Local energies of the spin-½ XYZ J₁–J₂ chain with a field along z

Each site n ∈ ℤ has a spin Sₙ of length ½ (ħ = 1), and

H = Σₙ [−SˣₙSˣₙ₊₁ − 0.5 (SʸₙSʸₙ₊₁ + SˣₙSˣₙ₊₂) − 1.5 SᶻₙSᶻₙ₊₁ − 0.25 SʸₙSʸₙ₊₂ − 0.75 SᶻₙSᶻₙ₊₂ − Sᶻₙ].

Bound the ground-state energy per site, e, by Barta's inequality with Jastrow functions.

Bounds are rounded outwards (lower ones down, upper ones and ⟨H⟩ up), but a fraction's decimal after ≈ is rounded to the nearest. Gaps come from the printed bounds.

No off-diagonal element in the z basis is positive. The ground state is then nonnegative, so for any ψ > 0, e is an average of the local energy Hψ/ψ per site over configurations, and at least its minimum.

For ψ = 1 the local energy is −1.25 on the repeated pattern ↑, −0.25 on ↓, −5/12 on ↑↑↓, −1/12 on ↑↓↓ and −0.625 on ↑↑↑↓, and a search of all patterns finds nothing lower than −1.25.

For ψ = Πₙ u^(Sᶻₙ), lowering Sᶻₙ and lowering Sᶻₙ₊₁ multiplies ψ by u⁻²; lowering Sᶻₙ and raising Sᶻₙ₊₁, by 1; lowering Sᶻₙ and lowering Sᶻₙ₊₂, by u⁻²; lowering Sᶻₙ and raising Sᶻₙ₊₂, by 1.

pattern | local energy | at u = 7/3
↑ | −1.0625 − 0.1875u⁻² | −1.0969
↓ | −0.0625 − 0.1875u² | −1.0833
↑↓ | −0.1875 − 0.03125(u⁻² + u²) | −0.3634
↑↑↓ | −17/48 − 0.0625u⁻² | −0.3656
↑↑↑↓ | −0.53125 − 0.09375u⁻² | −0.5485

Each piece of the local energy depends on at most three consecutive spins, so a configuration is a path through overlapping words, and the lowest is a cycle. The table shows a few, including the lowest from a search of them all, the pattern ↑, so e ≥ −215/196 ≈ −1.0969. In units of 1/1764, the pieces that depend on a word's last spin and on none later add up to −1935 on ↑↑↑, 882 on ↑↑↓, −1233 on ↑↓↑, −980 on ↑↓↓, −1584 on ↓↑↑, −49 on ↓↑↓, −882 on ↓↓↑, −1911 on ↓↓↓. Each is at least −1935.

For ψ = Πₙ u^(Sᶻₙ) v^(2 SᶻₙSᶻₙ₊₁), lowering Sᶻₙ and lowering Sᶻₙ₊₁ multiplies ψ by u⁻² v^(−2Sᶻₙ₋₁ − 2Sᶻₙ₊₂); lowering Sᶻₙ and raising Sᶻₙ₊₁, by v^(−2Sᶻₙ₋₁ + 2Sᶻₙ₊₂); lowering Sᶻₙ and lowering Sᶻₙ₊₂, by u⁻² v^(−2Sᶻₙ₋₁ − 4Sᶻₙ₊₁ − 2Sᶻₙ₊₃); lowering Sᶻₙ and raising Sᶻₙ₊₂, by v^(−2Sᶻₙ₋₁ + 2Sᶻₙ₊₃).

pattern | local energy | at u = 3, v = 16/13
↑ | −1.0625 − 0.0625u⁻²v⁻⁴ − 0.125u⁻²v⁻² | −1.0747
↓ | −0.0625 − 0.0625u²v⁻⁴ − 0.125u²v⁻² | −1.0503
↑↓ | 0.1875 − 0.03125(u⁻²v⁴ + u²v⁴) − 0.375v² | −1.0339
↑↑↓ | −11/48 − (1/48)u⁻² − (1/24)u⁻²v² − 0.125v² | −0.4278

With words of five spins, the search finds no cycle below the pattern ↑, so e ≥ −1.0747.

For ψ = Πₙ u^(Sᶻₙ) v^(2 SᶻₙSᶻₙ₊₁) w^(2 SᶻₙSᶻₙ₊₂), lowering Sᶻₙ and lowering Sᶻₙ₊₁ multiplies ψ by u⁻² v^(−2Sᶻₙ₋₁ − 2Sᶻₙ₊₂) w^(−2Sᶻₙ₋₂ − 2Sᶻₙ₋₁ − 2Sᶻₙ₊₂ − 2Sᶻₙ₊₃); lowering Sᶻₙ and raising Sᶻₙ₊₁, by v^(−2Sᶻₙ₋₁ + 2Sᶻₙ₊₂) w^(−2Sᶻₙ₋₂ + 2Sᶻₙ₋₁ − 2Sᶻₙ₊₂ + 2Sᶻₙ₊₃); lowering Sᶻₙ and lowering Sᶻₙ₊₂, by u⁻² v^(−2Sᶻₙ₋₁ − 4Sᶻₙ₊₁ − 2Sᶻₙ₊₃) w^(−2Sᶻₙ₋₂ − 2Sᶻₙ₊₄); lowering Sᶻₙ and raising Sᶻₙ₊₂, by v^(−2Sᶻₙ₋₁ + 2Sᶻₙ₊₃) w^(−2Sᶻₙ₋₂ + 2Sᶻₙ₊₄).

pattern | local energy | at u = 5/2, v = 3/2, w = 7/6
↑ | −1.0625 − 0.0625u⁻²v⁻⁴w⁻² − 0.125u⁻²v⁻²w⁻⁴ | −1.06875
↓ | −0.0625 − 0.0625u²v⁻⁴w⁻² − 0.125u²v⁻²w⁻⁴ | −0.3066
↑↓ | 0.1875 − 0.03125(u⁻²v⁴w⁻² + u²v⁴w⁻²) − 0.375v²w⁻⁴ | −1.0130
↑↑↓ | 1/48 − (1/48)u⁻²w² − (1/24)u⁻²v² − 0.25w² − 0.125v² | −0.6202
↑↓↓ | 17/48 − 0.25w² − 0.125v² − (1/48)u²w² − (1/24)u²v² | −1.0305
↑↑↓↓ | 0.1875 − 0.03125(u⁻²v²w⁴ + u²v²w⁴) − 0.1875(v⁻²w⁴ + w²) | −1.0571

With words of seven spins, the search finds no cycle below the pattern ↑, so e ≥ −1.0688.

A matrix-product state of bond dimension 16 gives e ≤ −1.067178. Each row below optimizes one factor for every product of z components of its type. The factors printed above were simplified, so a row of the same type can do better. A gap is the distance to −1.067178 as a fraction of |e| ≈ 1.067178.

products | factors | e ≥ | gap | some lowest patterns | ⟨H⟩ in ψ | time
one site | 1 | −1.0966 | 2.8% | ↑, ↓ | −0.811 | 0.01 s
pairs, distance ≤ 1 | 2 | −1.0742 | 0.66% | ↑, ↓, ↑↓ | −0.984 | 0.01 s
pairs, distance ≤ 2 | 3 | −1.0686 | 0.13% | ↑, ↑↓, ↑↑↓↓ | −1.035 | 0.03 s
pairs, distance ≤ 3 | 4 | −1.06791 | 0.069% | ↑, ↑↓, ↑↑↓↓ | −1.041 | 0.02 s
pairs, distance ≤ 4 | 5 | −1.06758 | 0.038% | ↑, ↑↓, ↑↑↑↓↓ | −1.043 | 0.06 s
pairs, distance ≤ 5 | 6 | −1.06752 | 0.032% | ↑, ↑↑↓↑↓, ↑↑↑↑↓↓ | −1.044 | 0.2 s
pairs, distance ≤ 6 | 7 | −1.06750 | 0.030% | ↑, ↑↑↓↑↓, ↑↑↑↑↑↓↓ | not computed | 0.6 s
degree ≤ 4, distance ≤ 4 | 15 | −1.06730 | 0.011% | ↑, ↑↑↓, ↑↑↓↓ | −1.0593 | 0.2 s
degree ≤ 4, distance ≤ 5 | 26 | −1.067231 | 0.0050% | ↑, ↑↑↓, ↑↓↓ | −1.0611 | 0.9 s

So local energies and that state give −1.067231 ≤ e ≤ −1.067178. The lower bound comes from the optimized factors of the row “degree ≤ 4, distance ≤ 5”, by a separate certificate that is not printed. For comparison, locally translation-invariant density matrices on seven spins give e ≥ −1.067235 (0.4 s).